A four-state model of the dipole moment μ_z of SiH₂Cl⁻, bounded by hand

SiH₂Cl⁻ has the mirror plane yz, with z pointing from Si to Cl and the SiH₂ bisector tilted by ω from −z towards +y. It has Si–H = 1.56 Å, Si–Cl = 2.28 Å, ∠HSiH = 91° and ω = 81°. Take the Coulomb Hamiltonian Ĥ of 8 electrons (26 more are frozen) in 8 orbitals: 3a″² 12a′² 4a″² 13a′² of Hartree–Fock (RHF) in aug-cc-pVDZ, and the span of their 4 most occupied MP2 natural virtuals. A is the dipole moment μ_z, Σqz over all charges q, about the centre of nuclear charge (in D).

Keep only the RHF determinant Φ and the normalized parts 13a′² → 14a′² of ĤΦ, 13a′ → 14a′ of AΦ and 13a′² → 5a″² of ĤΦ. In that order, rounding defines a finite model. With rows separated by semicolons, the energy above Φ's, in 0.01 Eh, is
H = [0, 6, 0, 6; 6, 58, 0, 2; 0, 0, 33, 1; 6, 2, 1, 61],
and A = 1.624 + 0.1B, with
B = [0, 0, 44, 0; 0, 5, 44, 0; 44, 44, 3, 0; 0, 0, 0, 8].
Enclose ⟨B⟩ in the lowest eigenvector ψ of H, whose eigenvalue is E₀. Bounds are rounded outwards.

The bounds on s² and 2sΔ, and the second proof's energy U, are rounded up before they are used. Widths and the percentage come from the printed numbers.

Without its first row and column, H has Gershgorin discs that start at 58 − 2 = 56, 33 − 1 = 32 and 61 − 2 − 1 = 58. By interlacing, its second eigenvalue is at least β = 32. The discs of B give −85 ≤ B ≤ 91. A trial vector with mean energy U and variance σ² is within an angle of ψ whose sine s obeys s² ≤ σ²/(σ² + (β − U)²). If B has mean b and variance Δ² in it, splitting ψ along and across it gives b − 2sΔ − s²(b + 85) ≤ ⟨B⟩ ≤ b + 2sΔ + s²(91 − b).

Φ itself has U = b = 0, σ² = 6² + 6² = 72 and Δ² = 44² = 1936. So s² ≤ 72/(72 + 32²) ≈ 0.0657, 2sΔ ≤ 22.6, and ⟨B⟩ lies in [−29, 29].

First-order perturbation theory gives (1, −6/58, 0/33, −6/61), and 20 times that rounds to v = (20, −2, 0, −2). Then v·v = 408, Hv = (−24, 0, −2, −6) and Bv = (0, −10, 792, −16), so U = −468/408 ≈ −1.147059, σ² = 616/408 − U² ≈ 0.19406, b = 52/408 ≈ 0.127 and Δ² = 627620/408 − b² ≈ 1538. So s² ≤ 0.19406/(0.19406 + 33.147²) ≈ 0.000177, 2sΔ ≤ 1.05, and ⟨B⟩ lies in [−1.0, 1.2].

Correcting each entry but the first by its residual over H_ii − U gives (20, −2 + 2.3/59.1, 2/34.1, −2 + 8.3/62.1), and 5 times that rounds to v = (100, −10, 0, −9). Then v·v = 10181, Hv = (−114, 2, −9, 31) and Bv = (0, −50, 3960, −72), so U = −11699/10181 ≈ −1.1491013, σ² = 14042/10181 − U² ≈ 0.058802, b = 1148/10181 ≈ 0.113 and Δ² = 15689284/10181 − b² ≈ 1541. So s² ≤ 0.058802/(0.058802 + 33.149²) ≈ 5.36×10⁻⁵, 2sΔ ≤ 0.575, and ⟨B⟩ lies in [−0.5, 0.7].

A second proof needs no gap. If H + λB − L is positive, its mean in ψ gives λ⟨B⟩ ≥ L − E₀ ≥ L − U, with U = −1.1491 from the last v. Each L is just under the lowest eigenvalue of H + λB, found numerically, at the best of 12 round λ of each sign. For λ = 0.005 and L = −1.1498 that matrix is [1.1498, 6, 0.22, 6; 6, 59.1748, 0.22, 2; 0.22, 0.22, 34.1648, 1; 6, 2, 1, 62.1898]. Eliminating from the last row up, exactly but shown rounded, leaves [0.57093, 5.80704, 0.12352; 5.80704, 59.11048, 0.18784; 0.12352, 0.18784, 34.14872], then [0.57048, 5.80636; 5.80636, 59.10945], and finally 0.57048 − 5.80636²/59.10945 ≈ 0.0001. All pivots are positive, so ⟨B⟩ ≥ (−1.1498 + 1.1491)/0.005 = −0.14.

For λ = −0.005 and L = −1.1531 that matrix is [1.1531, 6, −0.22, 6; 6, 59.1281, −0.22, 2; −0.22, −0.22, 34.1381, 1; 6, 2, 1, 62.1131]. Eliminating from the last row up, exactly but shown rounded, leaves [0.57351, 5.8068, −0.3166; 5.8068, 59.0637, −0.2522; −0.3166, −0.2522, 34.122], then [0.57057, 5.80446; 5.80446, 59.06184], and finally 0.57057 − 5.80446²/59.06184 ≈ 0.0001. All pivots are positive, so ⟨B⟩ ≤ (−1.1531 + 1.1491)/(−0.005) = 0.8.

The second proof's interval is 1.3 times narrower than the first proof's best. Together they put ⟨B⟩ in [−0.14, 0.7], and this model's ⟨A⟩ in [1.61, 1.694] D. Diagonalization (uncertified) gives E₀ = −1.1502, a second eigenvalue of 33.0 against β = 32, and ⟨B⟩ = 0.329, of whose size the width is 255%. With all ¹A′ states of these orbitals, ⟨A⟩ would be 1.64; the bounds cover neither the truncation nor the rounding.